Is the CCSD density matrix that of any state? H₂NB with B–N at 2.8 Å, (10e, 10o)

The model geometry is planar C2v, with these bond lengths in Å: B–N 1.38; each N–H 1.02. Angle: H1–N–H2 115°. From there B–N is set to 2.8 Å, the pieces moving rigidly. H is the Coulomb Hamiltonian of 10 electrons in the 10 natural orbitals of a ¹A₁ CASSCF/cc-pVDZ solution, with 2 inner orbitals (2 a₁) kept full. This finite model is defined by its integrals in double precision, and its lower bounds say nothing about the continuum.

Orbitals (C2v labels; main atomic weights; outer means beyond the valence shells):
1 (a₁): mainly s; N 2s 75%, H 1s 16%
2 (a₁): σ(B–N, N–H); N 2p 74%, H 1s 21%
3 (b₂): σ(N–H); N 2p 59%, H 1s 40%
4 (a₁): B 2s
5 (b₁): π(B–N); N 2p 53%, B 2p 46%
6 (b₁): π*(B–N); B 2p 53%, N 2p 46%
7 (b₂): B 2p
8 (a₁): σ*(N–H); H 1s 49%, N 2p 18%, non-valence 15%
9 (b₂): σ*(N–H); H 1s 58%, N 2p 37%
10 (a₁): partly outer

The determinant Φ with occupations |2222200000⟩ lies at −79.9390 hartree. E is H's lowest singlet eigenvalue, in millihartree (mEh) from there, and −E will be called the correlation energy. Which positivity conditions do the CCSD moments break, and does that take the CCSD energy below E?

Energy bounds are rounded outwards (lower ones down, upper ones up), and the Hartree–Fock, MP2, CCSD and CCSD(T) energies towards E. The bounds' gaps, and the percentages that follow, come from the printed numbers.

⟨H⟩ is linear in the one- and two-electron density matrices (the moments), so its minimum under conditions that every state obeys is a lower bound, here certified in interval arithmetic. The minimizing moments are called the optimum. With annihilators a, occupations n = a†a and their total N, ⟨B†B⟩ ≥ 0 for any linear combination B of monomials aa (D), a†a† (Q) or a†a (G). For aaa (T1) or a†aa (T2), the three-electron terms cancel in ⟨B†B + BB†⟩ ≥ 0. The moments are spin-invariant, and obey the sum rules ⟨X(N − 10)⟩ = ⟨XS_z⟩ = 0 for X = 1 or a†a.

Full CI (5,072 ¹A₁ functions) gives a state Ψ with the leading weights |2222200000⟩ 0.591, |2222020000⟩ 0.339, |2220202000⟩ 0.022, |2220022000⟩ 0.012, |2112200110⟩ 0.0042, |2202200020⟩ 0.0026. Another singlet lies only about 21 mEh higher, so an optimum may resemble a mixture of states more than Ψ. Ψ proves E ≤ −245.187 and is numerically exact, so a lower bound's gap to that is its own slack. MP2, CCSD (iterated from the CISD amplitudes) and CCSD(T) are floating-point values for the same H, on the restricted Hartree–Fock solution that Φ relaxes to. Its HOMO–LUMO gap is 0.22 hartree. In mEh from Φ, it lies at −19.963, MP2 at −178.993, CCSD at −243.012 and CCSD(T) at −263.991.

The CCSD moments are symmetrized matrix elements between its left (Λ) and right states. They obey the sum rules and give its energy, but since the two states differ, squares need not be positive. Like the optima, they are uncertified. In this selection, n with no arrow counts both spins, and S is an orbital's spin.
rounded mean of | Ψ | CCSD | DQG+T1+T2 | DQG
n₁ | 1.985 | 1.986 | 1.985 | 1.976
n₂ | 1.976 | 1.976 | 1.975 | 1.964
n₃ | 1.975 | 1.975 | 1.974 | 1.969
n₄ | 1.928 | 1.928 | 1.926 | 1.899
n₅ | 1.269 | 1.216 | 1.271 | 1.315
n₆ | 0.732 | 0.785 | 0.730 | 0.673
n₇ | 0.071 | 0.071 | 0.072 | 0.119
n₈ | 0.025 | 0.025 | 0.025 | 0.031
n₉ | 0.024 | 0.024 | 0.024 | 0.030
n₁₀ | 0.016 | 0.015 | 0.017 | 0.024
a†₆↑a†₆↓a₅↓a₅↑ | −0.478 | −0.485 | −0.475 | −0.421
a†₇↑a†₇↓a₄↓a₄↑ | −0.183 | −0.184 | −0.184 | −0.197
a†₉↑a†₉↓a₃↓a₃↑ | −0.067 | −0.067 | −0.067 | −0.072
S₃·S₉ | −0.005 | −0.005 | −0.005 | −0.006
S₈·S₉ | −0.005 | −0.005 | −0.005 | −0.004

An eigenvalue is the least value of a condition's mean square over B with coefficients of norm 1. For the CCSD moments:
condition | eigenvalue | its operator B
D | −0.0032 | 0.51 a₆↓a₅↑ − 0.51 a₆↑a₅↓ − 0.49 a₆↓a₆↑ − 0.44 a₅↓a₅↑ + 0.18 a₇↓a₇↑ + …
Q | −0.0036 | 0.52 a†₅↑a†₆↓ − 0.52 a†₅↓a†₆↑ + 0.45 a†₅↑a†₅↓ + 0.40 a†₆↑a†₆↓ − 0.29 a†₄↑a†₄↓ + …
G | −0.0069 | 0.40 a†₅↑a₆↑ + 0.40 a†₅↓a₆↓ + 0.32 a†₆↑a₅↑ + 0.32 a†₆↓a₅↓ − 0.27 a†₂↑a₈↑ + …
T1 | −0.0043 | 0.63 a₇↑a₆↓a₅↑ − 0.63 a₇↑a₆↑a₅↓ + 0.31 a₇↑a₆↓a₆↑ + 0.30 a₇↑a₅↓a₅↑ − 0.12 a₇↑a₄↓a₄↑ + …
T2 | −0.020 | 0.57 a†₅↓a₆↓a₆↑ − 0.44 n₆↓a₅↑ − 0.43 n₆↑a₅↑ + 0.32 n₅↓a₅↑ − 0.17 n₇↑a₅↑ + …

CCSD violates D, for example on orbitals 6 [π*(B–N)] and 7 [B 2p]. For B = a₇↓a₆↑, B†B = n₆↑n₇↓ has the mean 0.0127 in Ψ, but −0.0012 in CCSD.

CCSD violates Q, for example on orbitals 4 [B 2s] and 5 [π(B–N)]. For B = a†₄↑a†₅↑, B†B = (1−n₄↑)(1−n₅↑) = 1 − n₄↑ − n₅↑ + n₄↑n₅↑ has the mean 0.0128 in Ψ, but −0.0012 in CCSD.

CCSD violates T1, for example on orbitals 5 [π(B–N)], 6 [π*(B–N)] and 7 [B 2p]. Take B₁ = a₇↑a₆↓a₆↑, B₂ = a₇↑a₆↑a₅↓ and B₃ = a₇↑a₆↓a₅↑ (braces are anticommutators).
rounded mean of | Ψ | CCSD
{B₁†, B₁} = n₆↑n₆↓n₇↑ + (1−n₆↑)(1−n₆↓)(1−n₇↑) = 1 − n₆↑ − n₆↓ − n₇↑ + n₆↑n₆↓ + n₆↑n₇↑ + n₆↓n₇↑ | 0.6211 | 0.5665
{B₂†, B₂} = n₅↓n₆↑n₇↑ + (1−n₅↓)(1−n₆↑)(1−n₇↑) | 0.0013 | 0.0011
{B₃†, B₃} = n₅↑n₆↓n₇↑ + (1−n₅↑)(1−n₆↓)(1−n₇↑) | 0.0013 | 0.0011
{B₁†, B₂} = −[n₆↑n₇↑ − (1−n₆↑)(1−n₇↑)]a†₆↓a₅↓ = (1 − n₆↑ − n₇↑)a†₆↓a₅↓ | 0.0008 | 0.0255
{B₁†, B₃} = [n₆↓n₇↑ − (1−n₆↓)(1−n₇↑)]a†₆↑a₅↑ = −(1 − n₆↓ − n₇↑)a†₆↑a₅↑ | −0.0008 | −0.0255
{B₂†, B₃} = [n₇↑ + (1−n₇↑)]a†₅↓a†₆↑a₆↓a₅↑ = a†₅↓a†₆↑a₆↓a₅↑ | 0.0005 | 0.0010
For B = B₁ − 7B₂ + 7B₃, the last column gives ⟨B†B + BB†⟩ = 0.5665 + 49×0.0011 + 49×0.0011 − 14×0.0255 − 14×0.0255 − 98×0.0010 = −0.1377, against 0.6771 in Ψ.

CCSD violates T2, for example on orbitals 4 [B 2s], 5 [π(B–N)] and 6 [π*(B–N)]. Take B₁ = a†₅↓a₆↓a₆↑, B₂ = n₄↑a₅↑ and B₃ = n₆↓a₅↑, with {B₁†, B₂} = 0.
rounded mean of | Ψ | CCSD
{B₁†, B₁} = (1−n₅↓)n₆↑n₆↓ + n₅↓(1−n₆↑)(1−n₆↓) = n₅↓ − n₅↓n₆↑ − n₅↓n₆↓ + n₆↑n₆↓ | 0.9930 | 0.9933
{B₂†, B₂} = n₄↑n₅↑ + n₄↑(1−n₅↑) | 0.9638 | 0.9640
{B₃†, B₃} = n₅↑n₆↓ + (1−n₅↑)n₆↓ | 0.3659 | 0.3923
{B₁†, B₃} = a†₆↓a₆↓a₅↑a†₆↑a†₆↓a₅↓ = −a†₆↑a†₆↓a₅↓a₅↑ | 0.4779 | 0.4854
{B₂†, B₃} = n₄↑n₅↑n₆↓ + n₄↑(1−n₅↑)n₆↓ = n₄↑n₆↓ | 0.3525 | 0.3934
For B = 4B₁ + 3B₂ − 8B₃, the last column gives ⟨B†B + BB†⟩ = 16×0.9933 + 9×0.9640 + 64×0.3923 − 64×0.4854 − 48×0.3934 = −0.2728, against 0.4742 in Ψ.

The lower bounds L are:
conditions | L | gap over −E | seconds
DQ | −2549.800 | 940% | 0.4
DQG | −269.037 | 9.7% | 0.5
DQG+T1 | −251.812 | 2.7% | 1.2
DQG+T1+T2 | −245.891 | 0.29% | 9.6
Each comes with an identity ⟨H⟩ − L = a sum of squares, which holds for any moments that obey the sum rules. Split by condition, the certificates found give, in mEh:
certificate | moments | D | Q | G | T1 | T2 | rounding | ⟨H⟩ − L
DQ | Ψ | 1470.000 | 834.612 | – | – | – | 0.001 | 2304.613
DQ | CCSD | 1478.528 | 828.260 | – | – | – | 0.000 | 2306.788
DQG | Ψ | 2.944 | 3.818 | 17.087 | – | – | 0.001 | 23.850
DQG | CCSD | 3.283 | 3.721 | 19.021 | – | – | 0.000 | 26.025
DQG+T1 | Ψ | 0.354 | 0.372 | 2.499 | 3.399 | – | 0.001 | 6.625
DQG+T1 | CCSD | 0.342 | 0.550 | 4.414 | 3.496 | – | −0.002 | 8.800
DQG+T1+T2 | Ψ | 0.049 | 0.042 | 0.122 | 0.042 | 0.448 | 0.001 | 0.704
DQG+T1+T2 | CCSD | 0.211 | 0.136 | 1.015 | 0.079 | 1.438 | 0.000 | 2.879

CCSD is at least 2.175 mEh above E (about 0.89% of −E), although no state has its moments. DQG+T1 already shows that CCSD(T) is below E, and DQG+T1+T2 puts it at least 18.100 mEh below (about 7.4% of −E). MP2 is at least 66.194 mEh above E (about 27% of −E).